Three lower bounds compared for an inverse-square-plus-quartic potential in three dimensions

(a) A particle in three dimensions has H = −∇² + V with V = 2r⁴ + 2/r² (ħ²/2m = 1). E₀ is its lowest energy. Bound E₀ by a solvable potential, by a factorization and by Temple's inequality.
(b) A particle in three dimensions has H = −∇² + V with V = 2r⁴ + 6/r² (ħ²/2m = 1). E₀ is its lowest energy with angular momentum ℓ = 2. The rest is as in (a).

Bounds are rounded outwards (lower ones down, upper ones up). Gaps, percentages and ratios of misses come from the rounded numbers as printed.

(a) The ground state has no node, so work among radial states. Here ∇²ψ = ψ″ + 2ψ′/r, with weight r².

The isotonic potential V₀ = 4r² + 2/r² has levels eₙ = 2(4n + 5). Since
  V − V₀ + 2 = 2r⁴ − 4r² + 2 = 2(r² − 1)² ≥ 0
min–max gives E₀ ≥ 10 − 2 = 8.

For real W(r), integrating ‖ψ′ + Wψ‖² by parts gives H = A†A + U, with A = d/dr + W and U = V + div W − W², where div W = W′ + 2W/r (it is enough to treat ψ that vanish near r = 0). As A†A ≥ 0, E₀ ≥ inf U, and a number lies under U if the difference can be written with no negative term. With W = kr² + br + a/r, U = (2 − k²)r⁴ − 2bkr³ − b²r² + (4k − 2ak)r + 3b − 2ab + (−a² + a + 2)/r², and inf U is largest near a = −0.910, b = 1.19 and k = 0.934. For W = 19r²/20 + 59r/50 − 91/(100r),
  div W = 19r/5 + 177/50 − 91/(100r²) and W² = 361r⁴/400 + 1121r³/500 + 3481r²/2500 − 1729r/1000 − 5369/2500 + 8281/(10000r²)
  U = 439r⁴/400 − 1121r³/500 − 3481r²/2500 + 5529r/1000 + 14219/2500 + 2619/(10000r²)
  r²(U − 71/8) = 439r⁶/400 − 1121r⁵/500 − 3481r⁴/2500 + 5529r³/1000 − 15937r²/5000 + 2619/10000 = (r − 3/5)²[r(r − 4/3)²(439r/400 + 1201/600) + (587/1200)(r − 6/5)² + 13r/27000 + 133/10000] + 33r/12500 + 441/125000 ≥ 0
so E₀ ≥ 71/8 = 8.875.

Let E₁ be the next level in this sector. The isotonic potential V₀ = 25r²/4 + 2/r² has levels eₙ = (5/2)(4n + 5). Since
  V − V₀ + 5 = 2r⁴ − 25r²/4 + 5 = 2(r² − 25/16)² + 15/128 ≥ 0
min–max gives E₁ ≥ 45/2 − 5 = 35/2. If E₁ ≥ ρ, then (H − E₀)(H − ρ) ≥ 0, so a state of mean energy η < ρ and variance σ² gives Temple's bounds η − σ²/(ρ − η) ≤ E₀ ≤ η.

For ψ = φ = r e^(−5r²/4), (H − 25/2)ψ = (2r⁴ − 25r²/4)φ. Averaging over the normalized φ², ⟨rⁿ⁺²⟩/⟨rⁿ⟩ = (n + 5)/5, so ⟨r²⟩ = 1, ⟨r⁴⟩ = 7/5, ⟨r⁶⟩ = 63/25 and ⟨r⁸⟩ = 693/125. Then
  (ψ, (H − 25/2)ψ) = ⟨2r⁴ − 25r²/4⟩ = 14/5 − 25/4 = −69/20
  ‖(H − 25/2)ψ‖² = ⟨4r⁸ − 25r⁶ + 625r⁴/16⟩ = 2772/125 − 63 + 875/16 = 27727/2000
so η = 25/2 − 69/20 = 181/20 and σ² = 27727/2000 − (69/20)² = 1961/1000. Thus E₀ ≥ 181/20 − (1961/1000)/(35/2 − 181/20) > 8.817.

So 8.875 ≤ E₀ ≤ 9.050, a gap of 3.4% of the zero-point energy (5.18). Numerically (uncertified) E₀ ≈ 8.9561. On the same scale the lower bounds 8.000, 8.875 and 8.817 miss it by 18%, 1.6% and 2.7%, and the upper by 1.8%. Here the factorization comes 0.1391/0.0811 ≈ 1.7 times closer than Temple's inequality.

(b) Writing ψ = r²Yf(r), with Y a spherical harmonic, makes f a radial function in 7 dimensions, with ∇²f = f″ + 6f′/r and weight r⁶.

The isotonic potential V₀ = 25r²/4 + 6/r² has levels eₙ = (5/2)(4n + 9). Since
  V − V₀ + 49/10 = 2r⁴ − 25r²/4 + 49/10 = 2(r² − 25/16)² + 11/640 ≥ 0
min–max gives E₀ ≥ 45/2 − 49/10 = 88/5.

For real W(r), integrating ‖f′ + Wf‖² by parts gives H = A†A + U, with A = d/dr + W and U = V + div W − W², where div W = W′ + 6W/r (it is enough to treat f that vanish near r = 0). With W = br + a, U = 2r⁴ − b²r² − 2abr + 7b − a² + 6a/r + 6/r², and inf U is largest near a = −2.70 and b = 4.15. For W = 83r/20 − 27/10,
  div W = 581/20 − 81/(5r) and W² = 6889r²/400 − 2241r/100 + 729/100
  U = 2r⁴ − 6889r²/400 + 2241r/100 + 544/25 − 81/(5r) + 6/r²
  r²(U − 278/15) = 2r⁶ − 6889r⁴/400 + 2241r³/100 + 242r²/75 − 81r/5 + 6 = (r − 7/5)²[(r − 7/10)²(2r² + 42r/5 + 18219/11425) + (136107/36560)(r − 493/639)²] + (1/8)(r − 1)² + 191r/18750 + 121/750000 ≥ 0
so E₀ ≥ 278/15 > 18.53.

The isotonic potential V₀ = 9r² + 6/r² has levels eₙ = 3(4n + 9). Since
  V − V₀ + 81/8 = 2r⁴ − 9r² + 81/8 = 2(r² − 9/4)² ≥ 0
min–max gives E₁ ≥ 39 − 81/8 = 231/8.

For f = φ = r e^(−3r²/2), (H − 27)f = (2r⁴ − 9r²)φ. Averaging over the normalized φ², ⟨rⁿ⁺²⟩/⟨rⁿ⟩ = (n + 9)/6, so ⟨r²⟩ = 3/2, ⟨r⁴⟩ = 11/4, ⟨r⁶⟩ = 143/24 and ⟨r⁸⟩ = 715/48. Then
  (f, (H − 27)f) = ⟨2r⁴ − 9r²⟩ = 11/2 − 27/2 = −8
  ‖(H − 27)f‖² = ⟨4r⁸ − 36r⁶ + 81r⁴⟩ = 715/12 − 429/2 + 891/4 = 407/6
so η = 27 − 8 = 19 and σ² = 407/6 − 8² = 23/6. Thus E₀ ≥ 19 − (23/6)/(231/8 − 19) = 4411/237 > 18.61.

So 18.61 ≤ E₀ ≤ 19.00, a gap of 3.6% of the height above the bottom of the well (10.9). Numerically (uncertified) E₀ ≈ 18.802. On the same scale the lower bounds 17.60, 18.53 and 18.61 miss it by 11%, 2.5% and 1.8%, and the upper by 1.8%. Here Temple's inequality comes 0.272/0.192 ≈ 1.4 times closer than the factorization.